Spectral gap of a quantum graph with twelve vertices and 18 wires

The wires are AB, BE, BK, IL, JK of length 1; AD, FI, FJ, GH, IK of length 2; AC, AK, CF, DG, GJ of length 3; CH, DE, EH of length 4. The Hamiltonian is −d²/dx², with ψ continuous and outgoing slopes that add up to zero at each vertex, so λ₁ = 0. Bound the gap λ₂. Which wire's length matters most?

Bounds are rounded outwards (lower ones down, upper ones up). Percentages and ratios come from the printed bounds.

Cutting IL disconnects the graph, so rearrangement compares it only with an interval of the same length 42 (Nicaise): λ₂ ≥ π²/1764 ≥ 0.00559.

From above, take ψ linear on each wire, with A = 0, B = 0, C = 2, D = −4, E = −3, F = 6, G = −4, H = −5, I = 7, J = 3, K = 3, L = 8.

wire | ℓ | ∫ψ′² | ∫ψ | ∫ψ²
AB | 1 | 0 | 0 | 0
AC | 3 | 4/3 | 3 | 4
AD | 2 | 8 | −4 | 32/3
AK | 3 | 3 | 9/2 | 9
BE | 1 | 9 | −3/2 | 3
BK | 1 | 9 | 3/2 | 3
CF | 3 | 16/3 | 12 | 52
CH | 4 | 49/4 | −6 | 76/3
DE | 4 | 1/4 | −14 | 148/3
DG | 3 | 0 | −12 | 48
EH | 4 | 1 | −16 | 196/3
FI | 2 | 1/2 | 13 | 254/3
FJ | 2 | 9/2 | 9 | 42
GH | 2 | 1/2 | −9 | 122/3
GJ | 3 | 49/3 | −3/2 | 13
IK | 2 | 8 | 10 | 158/3
IL | 1 | 1 | 15/2 | 169/3
JK | 1 | 0 | 3 | 9
all | 42 | 80 | −1/2 | 568

With its mean removed, λ₂ ≤ 80/(568 − (−1/2)²/42) = 13440/95423 ≤ 0.1409.

On all such functions, ∫ψ′² − 0.138∫ψ² has the diagonal (1.753, 2.862, 0.4567, 0.6693, 1.086, 1.011, 0.7987, 0.54, 1.77, 1.557, 2.511, 0.954) and the off-diagonals −1.023 for ℓ = 1, −0.546 for ℓ = 2, −0.4023 for ℓ = 3 and −0.342 for ℓ = 4. Of its pivots 1.75, 2.26, 0.340, 0.381, −0.162, 1.38, 1.37, 1.65, 1.37, 1.17, 1.29, 0.013, one is negative, so these functions' gap exceeds 0.138. The rest of a general ψ vanishes at the vertices, adds its energy without a cross term, and costs at least π²/16. By Cauchy–Schwarz, 1/λ₂ ≤ 1/0.138 + 16/π², so λ₂ ≥ 0.1127. Dividing the wires into equal elements, the same two arguments give:

length | nodes | lower | upper | width/upper | time
1 | 36 | 0.1281 | 0.1299 | 1.4% | 2 ms
1/2 | 78 | 0.12839 | 0.12882 | 0.33% | 4 ms
1/4 | 162 | 0.12845 | 0.12856 | 0.086% | 20 ms
1/8 | 330 | 0.128469 | 0.128496 | 0.021% | 90 ms

On a wire of length ℓ, a solution of energy k² is fixed by its end values, which allows an exact count. The number of levels below k² is Σ⌊kℓ/π⌋ plus the number of negative Gaussian pivots of the vertex matrix with diagonal Σ cot kℓ and off-diagonals −1/sin kℓ.

Here every kℓ is below π, so only the pivots count.

k | pivots, A to L | count
0.35843 | 4.90, 6.35, 0.886, 1.01, −0.844, 2.95, 3.27, 4.04, 3.81, 3.19, 3.38, 5.7×10⁻⁵ | 1
0.35844 | 4.90, 6.35, 0.886, 1.01, −0.845, 2.95, 3.27, 4.04, 3.81, 3.19, 3.38, −0.00016 | 2

The count alone gives 0.1284720 ≤ λ₂ ≤ 0.1284793, and its lower bound is 23 times the first one.

Shortening a wire cannot lower λ₂. Here each in turn loses a length of 1/2.

wire | trial ψ at its vertices | new λ₂ ≥ | new λ₂ ≤ | change of midpoint
CH | 2, −5 | 0.13105 | 0.13106 | +2.0%
GJ | −4, 3 | 0.13267 | 0.13268 | +3.3%
AD | 0, −4 | 0.13189 | 0.13190 | +2.7%
CF | 2, 6 | 0.13269 | 0.13270 | +3.3%
IK | 7, 3 | 0.13543 | 0.13544 | +5.4%
AK | 0, 3 | 0.12955 | 0.12956 | +0.84%
BE | 0, −3 | 0.13547 | 0.13548 | +5.4%
BK | 0, 3 | 0.13630 | 0.13631 | +6.1%
FJ | 6, 3 | 0.13336 | 0.13337 | +3.8%
AC | 0, 2 | 0.12908 | 0.12909 | +0.47%
EH | −3, −5 | 0.13071 | 0.13072 | +1.7%
DE | −4, −3 | 0.13049 | 0.13050 | +1.6%
FI | 6, 7 | 0.13377 | 0.13378 | +4.1%
GH | −4, −5 | 0.13011 | 0.13012 | +1.3%
IL | 7, 8 | 0.13389 | 0.13390 | +4.2%
AB | 0, 0 | 0.12848 | 0.12849 | +0.007%
DG | −4, −4 | 0.13023 | 0.13024 | +1.4%
JK | 3, 3 | 0.12943 | 0.12944 | +0.75%

Among these, the largest rise is 6.1%, for BK.